Weighted Anderson clusters for the spin-(½, ½, 3/2) Heisenberg double comb

Each cell n ∈ ℤ has spins aₙ, bₙ and cₙ of lengths ½, ½ and 3/2 (ħ = 1), and

H = Σₙ [bₙ·bₙ₊₁ + 0.5 (aₙ·bₙ + bₙ·cₙ)].

Bound the ground-state energy per cell, e, by sharing each coupling among its copies in a finite cluster, equally and then optimally.

Gaps and percentage ranges come from the printed, rounded bounds, and the ranges are rounded outwards (lower ends down, upper ends up).

If the translates of K add up to H, then e is at least K's lowest level. All bounds are verified and rounded outwards. On the consecutive sites b₁, c₁, a₂, b₂ (written b₁…b₂), equal shares give

K = b₁·b₂ + (1/2) (a₂·b₂ + b₁·c₁).

For total spin 1, with b₁ + c₁ and b₁ + c₁ + a₂ of lengths (1, ½), (1, 3/2) or (2, 3/2), the matrix is [[−3/4, √2/4, −√30/12], [√2/4, −5/8, √15/24], [−√30/12, √15/24, 1/8]]. The sectors of K begin at −0.25 for total spin 0 (1 multiplet), −1.20502 for 1 (3), −0.918 for 2 (3) and 0.75 for 3 (1). The lowest is a root of 64λ³ + 80λ² − 4λ − 9. So e ≥ −1.206.

On a₁…b₂, equal shares give

K = b₁·b₂ + (1/4) (a₁·b₁ + a₂·b₂) + (1/2) b₁·c₁.

The sectors of K begin at −1.026 for total spin ½ (4 multiplets), −1.1214 for 3/2 (6), −0.987 for 5/2 (4) and 0.75 for 7/2 (1). So e ≥ −1.122.

The lowest multiplet has ⟨a₁·b₁⟩ = −0.22 and ⟨a₂·b₂⟩ = −0.44. To first order, moving part of a positive coupling to a copy with a higher mean raises the level. Optimizing and rounding gives

K = b₁·b₂ + 0.5 a₁·b₁ + 0.5 b₁·c₁.

For total spin 5/2, with a₁ + b₁, a₁ + b₁ + c₁ and a₁ + b₁ + c₁ + a₂ of lengths (0, 3/2, 2), (1, 3/2, 2), (1, 5/2, 2) or (1, 5/2, 3), the matrix is [[−3/8, 7√15/40, √15/60, √21/12], [7√15/40, −1/40, −1/20, −√35/20], [√15/60, −1/20, 11/15, −√35/60], [√21/12, −√35/20, −√35/60, 1/6]]. The sectors of K begin at −0.890 for total spin ½, −(3 + √33)/8 ≈ −1.0931 for 3/2, −(3 + √33)/8 ≈ −1.0931 for 5/2 and 0.75 for 7/2. So e ≥ −1.094. These shares leave a₂ out altogether.

Matrix-product states of bond dimension χ give e ≤ −0.952 (χ = 2), −0.959 (χ = 4), −0.964 (χ = 8) and −0.965 (χ = 16 to 48). For 10 of the 18 clusters tried, picked by their results, the table has the lower bound with equal shares, that level's total spin, and the bound with optimized shares. A gap is the distance to −0.965 as a fraction of |e| ≈ 0.965.

cluster | spins | states | equal shares | total spin | gap | optimized | gap | time
b₁…b₂ | 4 | 32 | −1.206 | 1 | 25% | −1.206 | 25% | 0.01 s
b₁…c₂ | 5 | 128 | −1.118 | ½ | 16% | −1.094 | 13% | 0.04 s
a₁…c₂ | 6 | 256 | −1.094 | 0 | 13% | −1.094 | 13% | 0.01 s
b₁…b₃ | 7 | 512 | −1.080 | ½ | 12% | −1 | 3.6% | 0.1 s
a₁…b₃ | 8 | 1024 | −1.051 | 0 | 8.9% | −1.00001 | 3.6% | 0.3 s
b₁…c₃ | 8 | 2048 | −1.031 | 1 | 6.8% | −0.998 | 3.4% | 0.3 s
c₁…a₄ | 8 | 2048 | −1.094 | degenerate | 13% | −1.094 | 13% | 0.02 s
a₁…c₃ | 9 | 4096 | −1.015 | 3/2 | 5.2% | −0.995 | 3.1% | 0.2 s
b₁…b₄ | 10 | 8192 | −1.040 | 1 | 7.8% | −0.991 | 2.7% | 1 s
a₁…b₄ | 11 | 16384 | −1.020 | 3/2 | 5.7% | −0.987 | 2.3% | 2 s

So −0.987 ≤ e ≤ −0.965. The lower bound comes from the row a₁…b₄, whose shares are listed below. Optimized, b₁…b₃ already beats the −1.015 of nine spins with equal shares. The cluster c₁…a₄, which cuts b₁·b₂, b₁·c₁ on the left and b₃·b₄, a₄·b₄ on the right, leaves an optimized gap of 0.129, which is 3.9 times the 0.033 of b₁…c₃, which cuts b₀·b₁, a₁·b₁ on the left and b₃·b₄ on the right. On b₁…c₃ optimizing gains 0.033. With the rest kept equal, reweighting bₙ·bₙ₊₁ alone recovers 1% of the unrounded gain; aₙ·bₙ and bₙ·cₙ alone, over 99.9% (separate gains need not add up).

On a₁…b₄, the rounded shares below, listed from left to right, prove e ≥ −0.987. At the optimum, some state of the lowest level gives all copies of a term one mean. The means are uncertified.

term | copies' means at equal shares | new shares | common mean at the optimum | trial state
bₙ·bₙ₊₁ | −0.33, −0.29, −0.39 | 0.35, 0.48, 0.17 | −0.329 | −0.300
aₙ·bₙ | −0.31, −0.30, −0.28, −0.52 | 0.06, 0.27, 0.16, 0.01 | −0.327 | −0.333
bₙ·cₙ | −1.09, −1.02, −0.95 | 0.06, 0.27, 0.17 | −0.988 | −0.999

The classical energy is −0.75, so fluctuations deepen it by 28.6 to 31.6%. Linear spin-wave theory gives −0.9583, above [−0.987, −0.965].

With coupling J on aₙ·bₙ and bₙ·cₙ, the cluster a₁…b₂ has these rounded best shares. The upper bounds use χ ≤ 16.

J | equal-share bound | shares of aₙ·bₙ | e ≥ | e ≤
0.25 | −0.853 | 0.25, 0 | −0.847 | −0.654
0.75 | −1.472 | 0.75, 0 | −1.408 | −1.309
1 | −1.857 | 1, 0 | −1.75 | −1.667
1.5 | −2.669 | 1.5, 0 | −2.467 | −2.399